Two-electron density-matrix bounds for bismuthine (BiH₃) with Bi–H at 2.2 Å, (6e, 6o)

The model geometry is C3v, with these bond lengths in Å: each Bi–H 1.80. Angle: H1–Bi–H2 90°. From there Bi–H1, Bi–H2 and Bi–H3 are set to 2.2 Å, the pieces moving rigidly. H is the Coulomb Hamiltonian of 6 electrons in the 6 natural orbitals of a ¹A′ CASSCF/def2-SVP (core potential on Bi) solution, with 10 inner orbitals (7 a′, 3 a″) kept full. This finite model is defined by its integrals in double precision, and its lower bounds say nothing about the continuum.

Orbitals (Cs labels; main atomic weights):
1 (a′): σ(Bi–H); Bi 6p 54%, H 1s 46%
2 (a′): σ(Bi–H1); Bi 6p 45%, H1 1s 36%
3 (a″): σ(Bi–H2, Bi–H3); H2/H3 1s 54%, Bi 6p 45%
4 (a′): σ*(Bi–H1); Bi 6p 54%, H1 1s 30%
5 (a″): σ*(Bi–H2, Bi–H3); Bi 6p 54%, H2/H3 1s 45%
6 (a′): σ*(Bi–H); H 1s 49%, Bi 6p 44%

The determinant Φ with occupations |222000⟩ lies at −215.1665 hartree. E is H's lowest singlet eigenvalue, in millihartree (mEh) from there, and −E will be called the correlation energy. How closely does each positivity condition bound E, and what does it forbid?

Energy bounds are rounded outwards (lower ones down, upper ones up). The gaps and percentages that follow come from the printed numbers, and are rounded down where marked ≥.

⟨H⟩ is linear in the one- and two-electron density matrices (the moments), so its minimum under conditions that every state obeys is a lower bound, here certified in interval arithmetic. The minimizing moments are called the optimum. With annihilators a, occupations n = a†a and their total N, ⟨B†B⟩ ≥ 0 for any linear combination B of monomials aa (D), a†a† (Q) or a†a (G). For aaa (T1) or a†aa (T2), the three-electron terms cancel in ⟨B†B + BB†⟩ ≥ 0. The moments are spin-invariant, and obey the sum rules ⟨X(N − 6)⟩ = ⟨XS_z⟩ = 0 for X = 1 or a†a. So the 6 electrons form 6 singlet and 9 triplet pairs, as do the 6 holes. The 204 distinct moments fill blocks of these sizes.
operators | A′ | A″
D, Q, spin 0 | 13 | 8
D, Q, spin 1 | 7 | 8
G, spin 0 | 20 | 16
G, spin 1 | 20 | 16
T1, spin 1/2 | 36 | 34
T1, spin 3/2 | 8 | 12
T2, spin 1/2 | 112 | 104
T2, spin 3/2 | 44 | 46

H couples Φ by V = 89 mEh to a function with occupations |112101⟩ that lies Δ = 706 above it, so those two alone reach about Δ/2 − √(V² + Δ²/4) = −11. Full CI (95 ¹A′ functions) gives a state Ψ with the leading weights |222000⟩ 0.858, |112101⟩ 0.021, |121011⟩ 0.021, |220020⟩ 0.016, |202200⟩ 0.016, |211110⟩ 0.0087 and occupations 1.905, 1.898, 1.898, 0.100, 0.100, 0.097. Ψ proves E ≤ −91.4896 and is numerically exact, so a lower bound's gap to that is its own slack. Among cheaper upper bounds, CISD (31 functions) gives −83.8, CISDT (64 functions) gives −83.8 and CISDTQ (89 functions) gives −91.27.

In the ladder, Pauli caps each spin orbital at one electron. An eigenvalue is the least value of a condition's mean square over B with coefficients of norm 1, and the last column has those below −10⁻⁵ of the next two conditions, at each optimum.
conditions | E ≥ | gap | gap over −E | seconds | eigenvalues
D | −857 | 765.5104 | 837% | 0.03 | Q −1.5, G −2.4
D+Pauli | −817 | 725.5104 | 793% | 0.03 | Q −1.0, G −1.5
DQ | −147.8 | 56.3104 | 62% | 0.03 | G −0.72, T1 −0.15
DG | −95.08 | 3.5904 | 3.9% | 0.06 | Q −0.070, T1 −0.051
DQG | −94.10 | 2.6104 | 2.9% | 0.08 | T1 −0.0089, T2 −0.014
DQG+T1 | −91.831 | 0.3414 | 0.37% | 0.1 | T2 −0.0012
DQG+T2 | −91.5100 | 0.0204 | 0.022% | 0.5 | –
DQG+T1+T2 | −91.5093 | 0.0197 | 0.022% | 0.6 | –

D alone lets orbital 2 [σ(Bi–H1)] hold 2.27 electrons, and Pauli closes 5.2% of the D gap.

The D+Pauli optimum violates Q, for example on orbitals 1 [σ(Bi–H)] and 2 [σ(Bi–H1)]. Take B₁ = a†₁↑a†₂↓ and B₂ = a†₂↑a†₂↓.
rounded mean of | Ψ | D+Pauli
B₁†B₁ = (1−n₁↑)(1−n₂↓) = 1 − n₁↑ − n₂↓ + n₁↑n₂↓ | 0.017 | −0.054
B₂†B₂ = (1−n₂↑)(1−n₂↓) = 1 − n₂↑ − n₂↓ + n₂↑n₂↓ | 0.028 | −0.098
B₁†B₂ = −(1 − n₂↓)a†₂↑a₁↑ | 0.010 | −0.437
The last column's −0.098 for B₂ is already impossible, and the cross term makes it worse. For B = B₁ + B₂, ⟨B†B⟩ = −0.054 − 0.098 − 2×0.437 = −1.026, against 0.065 in Ψ. In all, Q closes 92% of the D+Pauli gap. Imposing this 2×2 block alone gives E ≥ −769, or 7.2% of the gain from Q. All of Q on these 2 orbitals gives E ≥ −699, or 18% of that gain.

The DQ optimum violates G, for example on orbitals 4 [σ*(Bi–H1)] and 6 [σ*(Bi–H)]. Take B₁ = a†₆↑a₄↓ and B₂ = a†₄↑a₆↓.
rounded mean of | Ψ | DQ
B₁†B₁ = n₄↓(1−n₆↑) = n₄↓ − n₄↓n₆↑ | 0.033 | −0.005
B₂†B₂ = (1−n₄↑)n₆↓ = n₆↓ − n₄↑n₆↓ | 0.031 | −0.005
B₁†B₂ = a†₄↓a₆↑a†₄↑a₆↓ = −a†₄↑a†₄↓a₆↓a₆↑ | −0.016 | −0.032
The last column's −0.005 for B₁ is already impossible, and the cross term makes it worse. For B = B₁ + B₂, ⟨B†B⟩ = −0.005 − 0.005 − 2×0.032 = −0.074, against 0.032 in Ψ. In all, G closes 95% of the DQ gap. Imposing this 2×2 block alone gives E ≥ −146.1, or 3.2% of the gain from G. All of G on these 2 orbitals gives E ≥ −142.9, or 9.1% of that gain.

The DG optimum violates Q, for example on orbitals 1 [σ(Bi–H)] and 6 [σ*(Bi–H)]. Take B₁ = a†₆↑a†₆↓ and B₂ = a†₁↑a†₁↓.
rounded mean of | Ψ | DG
B₁†B₁ = (1−n₆↑)(1−n₆↓) = 1 − n₆↑ − n₆↓ + n₆↑n₆↓ | 0.921 | 0.933
B₂†B₂ = (1−n₁↑)(1−n₁↓) = 1 − n₁↑ − n₁↓ + n₁↑n₁↓ | 0.018 | 0.000
B₁†B₂ = a₆↓a₆↑a†₁↑a†₁↓ = a†₁↑a†₁↓a₆↓a₆↑ | −0.091 | −0.128
In the last column B₂ has a mean square of about zero, which by Cauchy–Schwarz leaves no room for such a cross term. For B = B₁ + 5B₂, ⟨B†B⟩ = 0.933 + 25×0.000 − 10×0.128 = −0.347, against 0.461 in Ψ. In all, Q closes 27% of the DG gap. Imposing this 2×2 block alone gives E ≥ −95.02, or 6.1% of the gain from Q. All of Q on these 2 orbitals gives E ≥ −94.99, or 9.2% of that gain.

The DQG optimum violates T1, for example on orbitals 1 [σ(Bi–H)], 2 [σ(Bi–H1)], 3 [σ(Bi–H2, Bi–H3)], 4 [σ*(Bi–H1)], 5 [σ*(Bi–H2, Bi–H3)] and 6 [σ*(Bi–H)]. Take B₁ = a₄↓a₄↑a₁↑, B₂ = a₆↓a₄↑a₂↑ and B₃ = a₅↓a₄↑a₃↑ (braces are anticommutators).
rounded mean of | Ψ | DQG
{B₁†, B₁} = n₁↑n₄↑n₄↓ + (1−n₁↑)(1−n₄↑)(1−n₄↓) = 1 − n₁↑ − n₄↑ − n₄↓ + n₁↑n₄↑ + n₁↑n₄↓ + n₄↑n₄↓ | 0.0444 | 0.0544
{B₂†, B₂} = n₂↑n₄↑n₆↓ + (1−n₂↑)(1−n₄↑)(1−n₆↓) | 0.0225 | 0.0148
{B₃†, B₃} = n₃↑n₄↑n₅↓ + (1−n₃↑)(1−n₄↑)(1−n₅↓) | 0.0207 | 0.0143
{B₁†, B₂} = [n₄↑ + (1−n₄↑)]a†₁↑a†₄↓a₆↓a₂↑ = a†₁↑a†₄↓a₆↓a₂↑ | 0.0206 | 0.0253
{B₁†, B₃} = [n₄↑ + (1−n₄↑)]a†₁↑a†₄↓a₅↓a₃↑ = a†₁↑a†₄↓a₅↓a₃↑ | −0.0089 | −0.0062
{B₂†, B₃} = [n₄↑ + (1−n₄↑)]a†₂↑a†₆↓a₅↓a₃↑ = a†₂↑a†₆↓a₅↓a₃↑ | 0.0091 | 0.0073
For B = B₁ − 2B₂ + B₃, the last column gives ⟨B†B + BB†⟩ = 0.0544 + 4×0.0148 + 0.0143 − 4×0.0253 − 2×0.0062 − 4×0.0073 = −0.0149, against 0.0185 in Ψ. In all, T1 closes 87% of the DQG gap. Imposing this 3×3 block alone gives E ≥ −94.03, or 3.1% of the gain from T1.

The DQG optimum violates T2, for example on orbitals 4 [σ*(Bi–H1)], 5 [σ*(Bi–H2, Bi–H3)] and 6 [σ*(Bi–H)]. Take B₁ = a†₅↓a₆↑a₄↑, B₂ = a†₄↓a₆↑a₅↑ and B₃ = a†₆↓a₅↑a₄↑.
rounded mean of | Ψ | DQG
{B₁†, B₁} = n₄↑(1−n₅↓)n₆↑ + (1−n₄↑)n₅↓(1−n₆↑) = n₅↓ − n₄↑n₅↓ + n₄↑n₆↑ − n₅↓n₆↑ | 0.0248 | 0.0314
{B₂†, B₂} = (1−n₄↓)n₅↑n₆↑ + n₄↓(1−n₅↑)(1−n₆↑) | 0.0248 | 0.0314
{B₃†, B₃} = n₄↑n₅↑(1−n₆↓) + (1−n₄↑)(1−n₅↑)n₆↓ | 0.0165 | 0.0210
{B₁†, B₂} = −[n₆↑ + (1−n₆↑)]a†₄↑a†₄↓a₅↓a₅↑ = −a†₄↑a†₄↓a₅↓a₅↑ | −0.0088 | −0.0200
{B₁†, B₃} = −[n₄↑ + (1−n₄↑)]a†₆↑a†₆↓a₅↓a₅↑ = −a†₆↑a†₆↓a₅↓a₅↑ | −0.0159 | −0.0251
{B₂†, B₃} = [n₅↑ + (1−n₅↑)]a†₆↑a†₆↓a₄↓a₄↑ = a†₆↑a†₆↓a₄↓a₄↑ | 0.0159 | 0.0251
For B = B₁ − B₂ + 2B₃, the last column gives ⟨B†B + BB†⟩ = 0.0314 + 0.0314 + 4×0.0210 + 2×0.0200 − 4×0.0251 − 4×0.0251 = −0.0140, against 0.0060 in Ψ. In all, T2 closes 99.2% of the DQG gap. Imposing this 3×3 block alone gains next to nothing. All of T2 on these 3 orbitals gives E ≥ −94.07, or 1.2% of the gain from T2.

The DQG+T1 optimum violates T2, for example on orbitals 1 [σ(Bi–H)], 2 [σ(Bi–H1)] and 3 [σ(Bi–H2, Bi–H3)]. Take B₁ = a†₂↓a₂↑a₁↑ and B₂ = a†₃↓a₃↑a₁↑.
rounded mean of | Ψ | DQG+T1
{B₁†, B₁} = n₁↑n₂↑(1−n₂↓) + (1−n₁↑)(1−n₂↑)n₂↓ = n₂↓ + n₁↑n₂↑ − n₁↑n₂↓ − n₂↑n₂↓ | 0.008271 | 0.008913
{B₂†, B₂} = n₁↑n₃↑(1−n₃↓) + (1−n₁↑)(1−n₃↑)n₃↓ | 0.008271 | 0.008913
{B₁†, B₂} = [n₁↑ + (1−n₁↑)]a†₂↑a†₃↓a₃↑a₂↓ = a†₂↑a†₃↓a₃↑a₂↓ | −0.008205 | −0.008939
In the last column the cross term's size exceeds the Cauchy–Schwarz limit √(0.008913×0.008913) = 0.008913. For B = B₁ + B₂, ⟨B†B + BB†⟩ = 0.008913 + 0.008913 − 2×0.008939 = −0.000052, against 0.000132 in Ψ. In all, T2 closes 94% of the DQG+T1 gap. Imposing this 2×2 block alone gains next to nothing. All of T2 on these 3 orbitals gains next to nothing.

The optima's moments, here and above, are uncertified. In this selection, n with no arrow counts both spins, and S is an orbital's spin.
rounded mean of | Ψ | DQG+T1+T2 | DQG+T1 | DQG | DQ
n₁ | 1.905 | 1.905 | 1.904 | 1.902 | 1.883
n₂, n₃ | 1.898 | 1.898 | 1.897 | 1.896 | 1.883
n₄, n₅ | 0.100 | 0.101 | 0.101 | 0.103 | 0.117
n₆ | 0.097 | 0.097 | 0.099 | 0.099 | 0.117
a†₄↑a†₄↓a₂↓a₂↑ | −0.128 | −0.128 | −0.131 | −0.159 | −0.222
a†₆↑a†₆↓a₁↓a₁↑ | −0.091 | −0.091 | −0.096 | −0.132 | −0.192
a†₆↑a†₆↓a₂↓a₂↑ | −0.064 | −0.064 | −0.061 | −0.073 | −0.070
S₄·S₆ | −0.022 | −0.022 | −0.024 | −0.016 | −0.008
S₁·S₂ | −0.022 | −0.022 | −0.023 | −0.014 | −0.008

So −91.5093 ≤ E ≤ −91.4896. CISD provably holds at least 83.8/94.10 ≥ 89.0% of the correlation energy by DQG, and 83.8/91.5093 ≥ 91.5% by DQG+T1+T2.